Temple's bound with a proved gap for a 15-site piece of the square lattice in the Hubbard model

The sites, with one orbital each, lie on a square grid:

 1   2       3   4
 5   6   7   8   9
10  11  12  13  14
        15

The 20 nearest-neighbour bonds are 1–2, 3–4, 5–6–7–8–9, 10–11–12–13–14, 1–5, 2–6, 3–8, 4–9, 5–10, 6–11, 7–12, 8–13, 9–14 and 12–15. The Hamiltonian is H = −t Σ hᵢⱼ + U Σ nᵢ↑nᵢ↓, where hᵢⱼ = Σσ (c†ᵢσ cⱼσ + h.c.) hops along a bond. Here t = 1 and U = 4, so energies are in units of t.

With five electrons and total spin 1/2, this finite lattice model has 27,300 multiplets, with energies E₀ ≤ E₁ ≤ …. We bound E₀ from both sides, using only products of the Hamiltonian with vectors.

Bounds are rounded outwards: lower ones (including Temple's ρ) down, and upper ones (the mean energies) up. Differences and percentages come from the printed numbers.

Temple's inequality says that a state with mean energy m and variance σ² gives E₀ ≥ m − σ²/(ρ − m), provided that m < ρ ≤ E₁. It follows from ⟨(H − E₀)(H − ρ)⟩ ≥ 0. A Ritz value for E₁ is an upper bound, so it can't serve as ρ. But the repulsion is positive, so no level Eⱼ falls as U grows, and at U = 0 all are known. The one-electron levels are ±2.9685, ±2.4142, ±1.6946, ±1 (twice), ±0.5623, ±0.4142 and 0. Listing their occupations from the lowest up, the free doublets begin:

level | occupations | energy
E₀ | 221 | −12.4600
E₁–E₂ | 2201, 22001 | −11.7654
E₃ | 212 | −11.7404
E₄ | 220001 | −11.3277
E₅ | 122 | −11.1861
E₆ | 2200001 | −11.1796
E₇–E₁₀ | 2111, 21101 | −11.0458
E₁₁ | 22000001 | −10.7654

The free E₁ gives ρ = −11.766, but at U = 4 the best trial state has m = −11.367083, which is above it. So start from E₁₁ ≥ −10.766 and raise U in steps, with the start and the steps planned from the numerical low spectrum up to the final U. Eⱼ ≥ x means that at most j levels lie below x, so finding i of them in a window under x leaves at most j − i below the window, there and at all larger U. Residuals verify each value to 10⁻⁴ (1.1 s in all, without the planning).

U | known | eigenvalues found below that | conclusion
0.6 | E₁₁ ≥ −10.766 | −10.7851, −10.7969, −10.8081, −10.8118, −10.9212, −10.9367 | E₅ ≥ −10.937
1.1 | E₅ ≥ −10.937 | −10.9524 | E₄ ≥ −10.953
2.1 | E₄ ≥ −10.953 | −10.9785, −11.0504, −11.1062 | E₁ ≥ −11.107

So ρ = −11.107 is valid at U = 4, whereas such a chain from E₅ or E₇ is estimated to end near −11.30 or −11.22. The trial states are Lanczos vectors grown from the free ground doublet, which has Σ⟨nᵢ↑nᵢ↓⟩ = 2×0.0149 + 2×0.0142 + 2×0.0463 + 2×0.0683 + 0.0222 + 2×0.0093 + 2×0.0309 + 0.0554 + 0.0017 = 0.4471, and so m ≈ −12.4600 + 4×0.4471. The tridiagonal matrix begins with −10.67, −2.08, 0.83, 2.40, 0.46 on its diagonal and 2.33, 3.44, 6.68, 5.10 beside it. Lehmann's bound is Temple's for the vector of the same Krylov space that makes it highest. Widths are shares of the 0.696 that m gains in all.

Lanczos steps | m ≥ E₀ | σ² | ρ − m | Temple | width | Lehmann | width
0 | −10.671 | 5.42 | −0.436 | no bound | – | no bound | –
1 | −11.262 | 0.716 | 0.155 | −15.9 | 666% | −15.6 | 623%
2 | −11.327 | 0.261 | 0.220 | −12.52 | 171% | −12.19 | 124%
3 | −11.353 | 0.0711 | 0.246 | −11.65 | 43% | −11.57 | 31%
4 | −11.361 | 0.0309 | 0.254 | −11.49 | 19% | −11.437 | 11%
6 | −11.366 | 0.00508 | 0.259 | −11.386 | 2.9% | −11.378 | 1.7%
8 | −11.3668 | 0.00117 | 0.2598 | −11.3714 | 0.66% | −11.3692 | 0.34%
10 | −11.36704 | 0.000242 | 0.26004 | −11.36798 | 0.14% | −11.36752 | 0.069%
12 | −11.367076 | 0.000042 | 0.260076 | −11.36724 | 0.024% | −11.367166 | 0.013%
15 | −11.367083 | 0.0000035 | 0.260083 | −11.367097 | 0.0020% | −11.367091 | 0.0011%

Taking E₀ ≈ −11.367083, after three steps the upper bound is off by 0.014 and Temple's by 0.28. The inequality allows the admixed states to sit at ρ, 0.260 above E₀, while their typical excitation energy σ²/(m − E₀) is 0.0711/0.014 ≈ 5.1. The numerical E₁ ≈ −10.770 in place of ρ would narrow Temple's last bracket by a factor of 2.30. Temple's last bound is −11.367097, and Lehmann's best gives −11.367091 ≤ E₀ ≤ −11.367083. This doublet is nondegenerate, with the next at least 0.260083 higher.